Choosing N-representability conditions beyond P, Q and G: one C–H σ bond and one Sc–C σ and one π bond of Sc(CH₂)Cl₂⁻ with its Sc–C bond stretched to 2.20 Å

Sc(CH₂)Cl₂⁻, trigonal planar at the metal, with its Sc–C bond stretched from 1.94 to 2.20 Å. Bond lengths in Å: C–H3 1.09. We keep 6 electrons in 6 localized RHF/def2-SVP orbitals, and freeze the other 58. Filled in the mean field: 1 = σ(C–H3), 2 = σ(Sc–C), 3 = π(Sc–C). Empty: 4 = π*(Sc–C), 5 = σ*(Sc–C), 6 = σ*(C–H3).

H = Σ h_pq E_pq + ½ Σ (pq|rs)(E_pq E_rs − δ_qr E_ps), where E_pq = a_p†a_q + b_p†b_q, and a and b annihilate up and down electrons. Our bounds are for this finite model, defined by these rounded integrals, with h_pq = h_qp, (pq|rs) = (qp|rs) = (rs|pq) and all others zero. Repulsion integrals under 8 were replaced by their mean field. All energies are in millihartree.
h11 = −2552, h22 = −2311, h33 = −1936, h44 = −1403, h55 = −1189, h66 = −1750, h12 = −166, h15 = 14, h16 = −286, h25 = 384, h26 = −36, h34 = 321, h56 = 43
(11|11) = 671, (11|22) = 376, (11|33) = 374, (11|44) = 265, (11|55) = 238, (11|66) = 625, (22|22) = 546, (22|33) = 414, (22|44) = 359, (22|55) = 335, (22|66) = 404, (33|33) = 394, (33|44) = 329, (33|55) = 280, (33|66) = 384, (44|44) = 469, (44|55) = 353, (44|66) = 275, (55|55) = 317, (55|66) = 252, (66|66) = 636
(12|12) = 17, (13|13) = 24, (14|14) = 10, (16|16) = 148, (23|23) = 51, (24|24) = 11, (25|25) = 69, (26|26) = 26, (34|34) = 87, (35|35) = 9, (36|36) = 16, (45|45) = 13, (46|46) = 9, (56|56) = 9
(11|12) = 17, (11|25) = −85, (11|26) = 36, (11|34) = −100, (22|12) = 21, (22|15) = −11, (22|16) = 87, (22|25) = −96, (22|26) = −11, (22|34) = −45, (33|12) = 14, (33|16) = 72, (33|25) = −62, (33|34) = −58, (44|15) = −12, (44|16) = 49, (44|25) = 15, (44|34) = 60, (55|15) = −11, (55|16) = 44, (55|34) = 28, (66|12) = 12, (66|25) = −99, (66|26) = 25, (66|34) = −104
(12|15) = −8, (12|16) = 14, (12|25) = −8, (12|26) = 15, (12|56) = −8, (13|14) = −15, (13|23) = 17, (13|36) = 16, (13|46) = −12, (14|23) = −11, (14|36) = −11, (14|46) = 8, (16|25) = −35, (16|26) = −10, (16|34) = −32, (23|24) = −11, (23|36) = 10, (23|45) = 15, (23|46) = −9, (24|35) = 9, (25|34) = 60, (26|56) = −13, (36|46) = −11

How cheaply can we bound the energy E of the lowest singlet to within 0.15? The variational 2-RDM (two-electron reduced density matrix) lower bound, or bootstrap, is a semidefinite program. Its unknowns are the one- and two-body moments (expectation values), and it minimizes ⟨H⟩ under conditions that the true state meets. The moments that it finds, the minimizer, need not be those of any state. They can be taken real, and averaged over spin rotations and the changes of orbitals' signs that leave H unchanged. We start with the sum rules ⟨N⟩ = 6, ⟨E_pq N⟩ = 6⟨E_pq⟩ and ⟨S²⟩ = 0, and with ⟨O†O⟩ ≥ 0 for every O that removes two electrons (the P condition), adds two (Q) or moves one (G). At each step we try further conditions, going on to larger ones, up to a limit, if none gains much. We shortlist them by their results, and from that list keep the cheapest that meets the target, or else the cheapest that gains at least nine tenths as much as the best.

For orbital 1, say, α1 = a1†a1, β1 = b1†b1, α1′ = 1 − α1, n1 = E11, m1 = 2 − n1, S1 is its spin, and z1, s1 and d1 project on zero, single and double occupation. A configuration lists the number of electrons in each orbital. The upper bound comes from a trial state, here the lowest singlet eigenvector, at −7565.660. Its main configurations, with their weights rounded down, are 222000 92.9%, 220200 2.4%, 211110 1.5%, 221100 1.3%, 022002 0.67%, 202020 0.28%. Numbers are computed in floating point unless they are called proved. Proved bounds are rounded outwards. Unproved energies and gains can be off by 1 in their last digit, as we round them so that they add up. Working uses the printed numbers, an expectation value given without working uses the unrounded moments, and a 0 may be a small number rounded.

Step 1. P, Q and G give −7569.002, which leaves a gap of 3.342. We show a few of the moments, rounded, in units of 10⁻⁵. We mostly pick ones that differ a lot from the trial state's, or that a test below depends on.
moment | meaning | trial state | minimizer
d6 | σ*(C–H3) doubly occupied | 773 | 976
m3n6 | holes in π(Sc–C) times electrons in σ*(C–H3) | 328 | 1471
n5n6 | electrons in σ*(Sc–C) times electrons in σ*(C–H3) | 182 | 1044
S1·S6 | spin correlation of σ(C–H3) and σ*(C–H3) | −127 | −81
E61² | a pair from σ(C–H3) to σ*(C–H3) | −16866 | −17815
E31E64 | electrons from σ(C–H3) to π(Sc–C) and from π*(Sc–C) to σ*(C–H3) | 2127 | 3206
E42E53 | electrons from σ(Sc–C) to π*(Sc–C) and from π(Sc–C) to σ*(Sc–C) | 7383 | 5701
Against the trial state, the minimizer changes the terms of H that move no electrons by +5.43. Among the others, it saves most on moving two electrons from σ(Sc–C) and π(Sc–C) to π*(Sc–C) and σ*(Sc–C) (−1.66), then a pair from σ(C–H3) to σ*(C–H3) (−1.40), then a pair from σ(Sc–C) to σ*(C–H3) (−1.11).
With K = n4 + n5 + n6 electrons excited, ⟨K(K − 1)⟩/⟨K⟩ would be 1 for double excitations alone. It is 0.98 in the trial state and 1.26 in the minimizer, whose excitations come in larger bunches.

Erdahl's T1 condition is ⟨O†O + OO†⟩ ≥ 0 for any sum O of products of three annihilators. The three-body terms cancel. T2 is like T1, but for products of a creator followed by two annihilators. The negative eigenvalues of the whole T1 matrix, over spin orbitals, add up to −8231 in those units, with most weight on products of the orbitals 136 (14%), 245 (8%), 346 (7%) and 126 (7%). Those of T2 add up to −38804, led by 4†16 (4%), 6†16 (3%), 3†34 (3%) and 4†34 (3%).

To find the numbered tests, we scan thousands of simple inequalities at the minimizer, and pick a few that it breaks, favouring short ones with a large estimated gain. For contrast, we sometimes add one that it meets.

(1) The spin of σ(C–H3) can couple to σ*(C–H3) only while that holds one electron, and S1·S6 is −¾ in a singlet and ¼ in a triplet. So S1·S6 ≥ −¾ s6.
⟨¾ s6 + S1·S6⟩ = ¾(75) + (−81) = −24.75, which is impossible. The trial state gives 80. Mixing in 24.75/104.75 ≈ 24% of the trial state would repair it, so alone it can close at most that much of the gap.

(2) This tests the amplitude for moving two electrons from σ(C–H3) and π*(Sc–C) to π(Sc–C) and σ*(C–H3) with the T2 operators u = b6†a1a6, v = b4†a3a6 and w = b6†a3a4, writing (u,v) for ⟨u†v + vu†⟩.
(u,u) = ⟨α1α6β6′ + α1′α6′β6⟩ = ⟨½ n6 − d6 + ⅔ S1·S6⟩ = ½(2028) − 976 + ⅔(−81) = −16, which is already impossible
(v,v) = ⟨α3β4′α6 + α3′β4α6′⟩ = ⟨½ n6 + ¼ m3n4 − ¼ m3n6 − ¼ n4n6 + ⅓ S3·S4 + ⅓ S3·S6 + ⅓ S4·S6⟩ = ½(2028) + ¼(15480) − ¼(1471) − ¼(1213) + ⅓(−2259) + ⅓(81) + ⅓(−55) ≈ 3469
(w,w) = ⟨α3α4β6′ + α3′α4′β6⟩ = ⟨½ n4 − ¼ m3n4 + ¼ m3n6 − ¼ n4n6 + ⅓ S3·S4 + ⅓ S3·S6 + ⅓ S4·S6⟩ = ½(9333) − ¼(15480) + ¼(1471) − ¼(1213) + ⅓(−2259) + ⅓(81) + ⅓(−55) ≈ 117
(u,v) = ⟨−a3†b6†b4a1⟩ = ⟨−⅓ E31E64 − ⅙ E61E34⟩ = −⅓(3206) − ⅙(−2027) ≈ −731
(u,w) = ⟨a1†a6†a4a3⟩ = ⟨⅙ E13E64 − ⅙ E63E14⟩ = ⅙(157) − ⅙(32) ≈ 20.8
(v,w) = ⟨−a6†b6†b4a4⟩ = ⟨−½ E64²⟩ = −½(528) = −264
For O = 6u + v + w, (O,O) = 36(−16) + 3469 + 117 + 12(−731) + 12(20.8) + 2(−264) ≈ −6040, which is impossible. The trial state gives 635.

Braces limit O to some orbitals. Three sets in braces give the orbitals for each of O's three factors. Doublet or quartet limits O to that spin. We can ask that a few orbitals have a positive reduced density matrix, with only the electron numbers and spins that the other orbitals can complete. Its higher moments are new unknowns, shared with any other condition on those orbitals. Occupation probabilities are only the diagonal of a density matrix: each pattern of up and down electrons on the orbitals gets a nonnegative probability.
A condition's cost is its number of Lagrange multipliers: one for an equation or inequality, and r(r + 1)/2 for each spin block with r rows, which makes 2034 for P, Q and G. Its least eigenvalue is that of its matrix at the current minimizer, in the moments' units, with a row for each distinct product of operators. Its gain is the rise in the bound when we add it and solve again. A density matrix has a row for each allowed state. Higher moments are chosen to make the least eigenvalue as large as possible, even where kept conditions share them.
To search for good orbitals for a type of condition, we estimate the gains of many choices, solve with up to three of the most promising, and list the best. Other candidates may just take the orbitals of a numbered test. In all we solve with 19 conditions, and list 10.
condition | cost | least eigenvalue | gain
(1) alone | 1 | – | 0.019
(2) alone | 1 | – | 0.697
(2) with any coefficients | 6 | −167 | 0.755
density matrix of {1,6} | 15 | −4.7 | 0.028
(1) for every choice of orbitals | 30 | – | 0.020
occupation probabilities of {1,3,6} | 36 | −2.7 | 0.053
quartet T2 on {1,4,6} | 45 | −63 | 0.144
T2 on {4,6}†{6}{1,3} | 46 | −164 | 0.606
quartet T2 on {4,6}†{1,4,6}{3,4,6} | 78 | −240 | 1.018
T1 on {1,2,5,6} | 220 | −209 | 0.826
We keep quartet T2 on {4,6}†{1,4,6}{3,4,6}, and the gap falls to 2.324.

Step 2. The unit is now 10⁻⁴.
moment | meaning | trial state | minimizer
m3 | holes in π(Sc–C) | 856 | 948
z2 | σ(Sc–C) empty | 35 | 48
n4n6 | electrons in π*(Sc–C) times electrons in σ*(C–H3) | 30 | 94
n5n6 | electrons in σ*(Sc–C) times electrons in σ*(C–H3) | 18 | 114
E42E53 | electrons from σ(Sc–C) to π*(Sc–C) and from π(Sc–C) to σ*(Sc–C) | 738 | 559
⟨K(K − 1)⟩/⟨K⟩ is 1.23, against 0.98 in the trial state.

The negative eigenvalues of T1 add up to −606, led by 136 (11%), 245 (7%), 126 (7%) and 135 (6%). Those of T2 add up to −2886, led by 4†16 (3%), 1†24 (3%), 1†13 (3%) and 1†14 (3%).

(3) This tests the amplitude for moving an electron from σ(C–H3) to σ*(Sc–C) with the T2 operators u = b4†a1a6, v = b4†a5a6 and w = b6†a1a4.
(u,u) = ⟨α1β4′α6 + α1′β4α6′⟩ = ⟨½ n6 + ¼ m1n4 − ¼ m1n6 − ¼ n4n6 + ⅓ S1·S4 + ⅓ S1·S6 + ⅓ S4·S6⟩ = ½(198) + ¼(88) − ¼(353) − ¼(94) + ⅓(3) + ⅓(−9) + ⅓(−18) = 1.25
(v,v) = ⟨β4′α5α6 + β4α5′α6′⟩ = ⟨½ n4 − ¼ n4n5 − ¼ n4n6 + ¼ n5n6 + ⅓ S4·S5 + ⅓ S4·S6 + ⅓ S5·S6⟩ = ½(932) − ¼(237) − ¼(94) + ¼(114) + ⅓(−48) + ⅓(−18) + ⅓(−3) ≈ 389
(w,w) = ⟨α1α4β6′ + α1′α4′β6⟩ = ⟨½ n4 − ¼ m1n4 + ¼ m1n6 − ¼ n4n6 + ⅓ S1·S4 + ⅓ S1·S6 + ⅓ S4·S6⟩ = ½(932) − ¼(88) + ¼(353) − ¼(94) + ⅓(3) + ⅓(−9) + ⅓(−18) ≈ 501
(u,v) = ⟨−a5†a1β4 + a5†a1α6⟩ = ⟨−⅓ E51n4 + ⅙ E51n6 − ⅙ E41E54 − ⅙ E61E56⟩ = −⅓(199) + ⅙(−6) − ⅙(−88) − ⅙(−4) = −52
(u,w) = ⟨−a6†b6†b4a4⟩ = ⟨−½ E64²⟩ = −½(47) = −23.5
(v,w) = 0
For O = 18u + 2v + w, (O,O) = 324(1.25) + 4(389) + 501 + 72(−52) + 36(−23.5) + 4(0) = −2128, which is impossible. The trial state gives 1643.

(4) W = 5 S2·S5 − 3 S2·S4 vanishes unless σ(Sc–C) has an unpaired electron. If only orbital 5 has one too, W ≥ −15/4, and if only 4 has, W ≥ −¾. If both have, W is ½ in the quartet and −4 or 3 in the doublets. So W ≥ −4 s2.
⟨4 s2 + 5 S2·S5 − 3 S2·S4⟩ = 4(185) + 5(−135) − 3(33) = −34, which is impossible. The trial state gives 23.3. So alone it can close at most 34/57.3 ≈ 59% of the gap.

(5) The spin of σ(C–H3) can't pair fully with π(Sc–C) and σ*(C–H3) at once. They have spin j ≤ 1, and its product with a spin ½ is at least −(j + 1)/2. So S1·(S3 + S6) ≥ −s1.
⟨s1 + S1·S3 + S1·S6⟩ = 25 + (−13) + (−9) = 3, so it holds. The trial state gives 12.9.

We solve with 24 conditions, and list 12.
condition | cost | least eigenvalue | gain
(5) alone | 1 | – | 0.000
(4) alone | 1 | – | 0.020
(3) with any coefficients | 6 | −6.6 | 0.078
occupation probabilities of {1,2,6} | 36 | 0.12 | 0.000
T1 on {1,2,6} | 37 | −8.8 | 0.255
quartet T2 on {1,2,5} | 45 | −9.6 | 0.032
density matrix of {1,2,6} | 105 | −0.95 | 0.340
(4) for every choice of orbitals | 120 | – | 0.020
T2 on {3,4}†{1,6}{1,5,6} | 157 | −7.0 | 0.072
quartet T2 on {1,2,3,4,5,6}†{2,5}{3,5} | 171 | −9.3 | 0.150
T2 on {4,6}†{1,5}{4,6} | 172 | −6.6 | 0.078
T1 on {1,2,5,6} | 220 | −16 | 0.524
We keep T1 on {1,2,5,6}, and the gap falls to 1.800.

Step 3. The unit is now 10⁻⁵.
moment | meaning | trial state | minimizer
m3 | holes in π(Sc–C) | 8556 | 9289
m3n6 | holes in π(Sc–C) times electrons in σ*(C–H3) | 328 | 966
n4n6 | electrons in π*(Sc–C) times electrons in σ*(C–H3) | 303 | 677
E51n4 | an electron from σ(C–H3) to σ*(Sc–C), times electrons in π*(Sc–C) | 862 | 1606
E42E53 | electrons from σ(Sc–C) to π*(Sc–C) and from π(Sc–C) to σ*(Sc–C) | 7383 | 6243
⟨K(K − 1)⟩/⟨K⟩ is 1.12, against 0.98 in the trial state.

The negative eigenvalues of T1 add up to −4363, led by 136 (14%), 245 (11%), 135 (6%) and 235 (6%). Those of T2 add up to −17993, led by 4†16 (4%), 3†24 (3%), 3†34 (3%) and 1†24 (3%).

(6) This tests the amplitude for moving a pair from π*(Sc–C) to σ*(C–H3) with the T2 operators u = b4†a1a6, v = b6†a4a6, w = b4†a5a6 and x = b6†a1a4.
(u,u) = ⟨α1β4′α6 + α1′β4α6′⟩ = ⟨½ n6 + ¼ m1n4 − ¼ m1n6 − ¼ n4n6 + ⅓ S1·S4 + ⅓ S1·S6 + ⅓ S4·S6⟩ = 55
(v,v) = ⟨α4α6β6′ + α4′α6′β6⟩ = ⟨½ n6 − d6 + ⅔ S4·S6⟩ = 47
(w,w) = ⟨β4′α5α6 + β4α5′α6′⟩ = ⟨½ n4 − ¼ n4n5 − ¼ n4n6 + ¼ n5n6 + ⅓ S4·S5 + ⅓ S4·S6 + ⅓ S5·S6⟩ = 3851
(x,x) = ⟨α1α4β6′ + α1′α4′β6⟩ = ⟨½ n4 − ¼ m1n4 + ¼ m1n6 − ¼ n4n6 + ⅓ S1·S4 + ⅓ S1·S6 + ⅓ S4·S6⟩ = 4975
(u,v) = ⟨−a4†b4†b6a1⟩ = ⟨−½ E41E46⟩ = 25
(u,w) = ⟨−a5†a1β4 + a5†a1α6⟩ = ⟨−⅓ E51n4 + ⅙ E51n6 − ⅙ E41E54 − ⅙ E61E56⟩ = −395
(u,x) = ⟨−a6†b6†b4a4⟩ = ⟨−½ E64²⟩ = −421
(v,w) = ⟨−a5†b6†b4a4⟩ = ⟨−½ E54E64⟩ = 101
(v,x) = ⟨−a6†a1α4 + a6†a1β6⟩ = ⟨½ E61n6 − ⅙ E61n4 + ⅙ E41E64⟩ = −37
(w,x) = 0
For O = 11u − 5v + w + x, (O,O) = 121(55) + 25(47) + 3851 + 4975 − 110(25) + 22(−395) + 22(−421) − 10(101) − 10(−37) + 2(0) = −4686, which is impossible. The trial state gives 9026. So alone it can close at most 4686/13712 ≈ 34% of the gap.

T2′ extends T2 by letting each of its two squares add its own single annihilators, on any of the same orbitals, to O.
We solve with 33 conditions, and list 12. From a long list like this one we also drop some at random, but never the best of all.
condition | cost | least eigenvalue | gain
(6) alone | 1 | – | 0.021
(6) with any coefficients | 10 | −34 | 0.023
density matrix of {1,2} | 15 | 21 | 0.000
quartet T2 on {1,4,6} | 45 | −12 | 0.011
density matrix of {1,2,6} | 105 | −2.7 | 0.035
quartet T2 on {1,2,3,5}†{2,5}{3,4,5} | 210 | −77 | 0.086
T1 on {2,3,4,5} | 220 | −110 | 0.118
T1 on {3,4}{1,2,6}{1,2,5,6} | 543 | −186 | 0.341
T2′ on {1,2,5}†{2,5}{3,4} | 673 | −75 | 0.073
density matrix of {1,2,5,6} | 860 | −4.4 | 0.503
T1 on {1,2,3,5,6} | 875 | −74 | 0.373
T2 on {1,2,5,6}†{3,4}{1,5,6} | 1476 | −156 | 0.217
The last addition has cut the gain of the density matrix of {1,2,6} from 0.340 to 0.035. We keep the density matrix of {1,2,5,6}, and the gap falls to 1.297.

Step 4. The unit is now 10⁻⁴.
moment | meaning | trial state | minimizer
m3 | holes in π(Sc–C) | 856 | 906
n4 | electrons in π*(Sc–C) | 854 | 900
m1n6 | holes in σ(C–H3) times electrons in σ*(C–H3) | 321 | 331
n4n6 | electrons in π*(Sc–C) times electrons in σ*(C–H3) | 30 | 63
E42E53 | electrons from σ(Sc–C) to π*(Sc–C) and from π(Sc–C) to σ*(Sc–C) | 738 | 630
Against the trial state, the minimizer changes the terms of H that move no electrons by +3.10. Among the others, it saves most on moving two electrons from σ(Sc–C) and π(Sc–C) to π*(Sc–C) and σ*(Sc–C) (−1.06), then a pair from π(Sc–C) to π*(Sc–C) (−0.74), then an electron from π(Sc–C) to π*(Sc–C) (−0.71).

The negative eigenvalues of T1 add up to −207, led by 136 (13%), 234 (12%), 245 (9%) and 345 (8%). Those of T2 add up to −942, led by 4†34 (6%), 3†34 (5%), 4†16 (5%) and 3†24 (4%).

(7) This tests the amplitude for moving an electron from σ(C–H3) to σ*(Sc–C) with the T2 operators u = b4†a1a6, v = b6†a3a6, w = b6†a4a6 and x = b4†a5a6.
(u,u) = ⟨α1β4′α6 + α1′β4α6′⟩ = ⟨½ n6 + ¼ m1n4 − ¼ m1n6 − ¼ n4n6 + ⅓ S1·S4 + ⅓ S1·S6 + ⅓ S4·S6⟩ = 2
(v,v) = ⟨α3α6β6′ + α3′α6′β6⟩ = ⟨½ n6 − d6 + ⅔ S3·S6⟩ = 18
(w,w) = ⟨α4α6β6′ + α4′α6′β6⟩ = ⟨½ n6 − d6 + ⅔ S4·S6⟩ = 7
(x,x) = ⟨β4′α5α6 + β4α5′α6′⟩ = ⟨½ n4 − ¼ n4n5 − ¼ n4n6 + ¼ n5n6 + ⅓ S4·S5 + ⅓ S4·S6 + ⅓ S5·S6⟩ = 371
(u,v) = ⟨−a1†b6†b4a3⟩ = ⟨−⅓ E13E64 − ⅙ E63E14⟩ = −6
(u,w) = ⟨−a4†b4†b6a1⟩ = ⟨−½ E41E46⟩ = 2
(u,x) = ⟨−a5†a1β4 + a5†a1α6⟩ = ⟨−⅓ E51n4 + ⅙ E51n6 − ⅙ E41E54 − ⅙ E61E56⟩ = −30
(v,w) = ⟨a4†a3α6 − a4†a3β6⟩ = ⟨−⅙ E43n6 − ⅓ E63E46⟩ = −2
(v,x) = ⟨−a5†b6†b4a3⟩ = ⟨−⅓ E53E64 − ⅙ E63E54⟩ = −4
(w,x) = ⟨−a5†b6†b4a4⟩ = ⟨−½ E54E64⟩ = 5
For O = 14u + 4v − 3w + x, (O,O) = 196(2) + 16(18) + 9(7) + 371 + 112(−6) − 84(2) + 28(−30) − 24(−2) + 8(−4) − 6(5) = −580, which is impossible. The trial state gives 924. So alone it can close at most 580/1504 ≈ 39% of the gap.

We solve with 23 conditions, and list 11.
condition | cost | least eigenvalue | gain
(7) alone | 1 | – | 0.017
density matrix of {3,4,6} | 105 | −0.24 | 0.032
T2 on {1,2,5,6}†{3,4}{3,4} | 146 | −15 | 0.066
T1 on {2,3,4,5} | 220 | −11 | 0.081
quartet T2 on {2,3,4,5} | 300 | −7.8 | 0.039
density matrix of {1,3,4,6} | 860 | −0.29 | 0.324
T1 on {1,2,3,5,6} | 875 | −2.4 | 0.081
quartet T2 on {2,4,6}†{1,3,4,5,6}{2,3,4,5,6} | 1035 | −8.8 | 0.185
all of T1 | 2695 | −18 | 0.461
T2′ on {1,2,4,5,6}†{2,3,4}{3,4,5} | 3868 | −19 | 0.163
T2 on {1,2,3,4,5,6}†{1,3,4}{3,4,6} | 4236 | −17 | 0.210
We keep all of T1, and the gap falls to 0.836.

Step 5.
moment | meaning | trial state | minimizer
m3 | holes in π(Sc–C) | 856 | 887
n4 | electrons in π*(Sc–C) | 854 | 881
n5 | electrons in σ*(Sc–C) | 259 | 278
E52² | a pair from σ(Sc–C) to σ*(Sc–C) | −1016 | −1100
E52E43 | electrons from σ(Sc–C) to σ*(Sc–C) and from π(Sc–C) to π*(Sc–C) | −2310 | −2366

The negative eigenvalues of T2 add up to −155, led by 4†34 (14%), 3†34 (8%), 3†24 (7%) and 4†35 (5%).

We solve with 9 conditions, and list 5.
condition | cost | least eigenvalue | gain
occupation probabilities of {1,2,3} | 36 | 0.30 | 0.000
density matrix of {1,3,4,6} | 860 | −0.08 | 0.107
T2 on {1,2,3,4,5}†{3,4,5}{3,4,5} | 1155 | −0.55 | 0.001
quartet T2 | 4095 | −1.3 | 0.058
T2′ on {3,4,5,6}†{1,2,3,5}{1,2,3,4,5} | 6706 | −8.3 | 0.374
We keep T2′ on {3,4,5,6}†{1,2,3,5}{1,2,3,4,5}, and the gap falls to 0.462.

Step 6.
moment | meaning | trial state | minimizer
m3 | holes in π(Sc–C) | 856 | 868
m3n6 | holes in π(Sc–C) times electrons in σ*(C–H3) | 33 | 45
n4n6 | electrons in π*(Sc–C) times electrons in σ*(C–H3) | 30 | 41
E43 | an electron from π(Sc–C) to π*(Sc–C) | 1257 | 1256
E52² | a pair from σ(Sc–C) to σ*(Sc–C) | −1016 | −1048

The negative eigenvalues of T2 add up to −122, led by 6†16 (10%), 4†34 (7%), 1†16 (7%) and 3†34 (4%).

We solve with 5 conditions, and list 4.
condition | cost | least eigenvalue | gain
density matrix of {1,3,4,6} | 860 | −0.06 | 0.059
quartet T2 | 4095 | −2.0 | 0.024
T2 on {1,2,3,4,5,6}†{1,4,6}{1,2,3,4,6} | 9486 | −4.0 | 0.031
all of T2 | 27531 | −9.3 | 0.367
We keep all of T2, and the gap falls to 0.095.

These six additions cost 38090, and meet the target. Leaving out each addition in turn would lose 0.000, 0.000, 0.002, 0.002, 0.000 and 0.367. So T2′ on {3,4,5,6}†{1,2,3,5}{1,2,3,4,5}, the costliest that the target can spare, could now be dropped, which would save 6706 and leave a gap of 0.095. For comparison, P, Q and G would leave 0.970 with all of T1 at a cost of 2695, or 0.099 with all of T2′ at a cost of 30201.

For the conditions that we kept, the Lagrange multipliers write H as a constant plus terms with nonnegative expectation values (a sum-of-squares certificate, too long to print). Rounding them and the trial state, checking in exact arithmetic and rounding the result outwards proves −7565.755 ≤ E ≤ −7565.659.
Evaluating the certificate in the trial state shows where the remaining gap is, rounded so as to add up: 0.005 in P, 0.003 in Q, 0.021 in G, 0.002 in the density matrix of {1,2,5,6}, 0.003 in all of T1 and 0.061 in all of T2. The other conditions have under 0.001 each.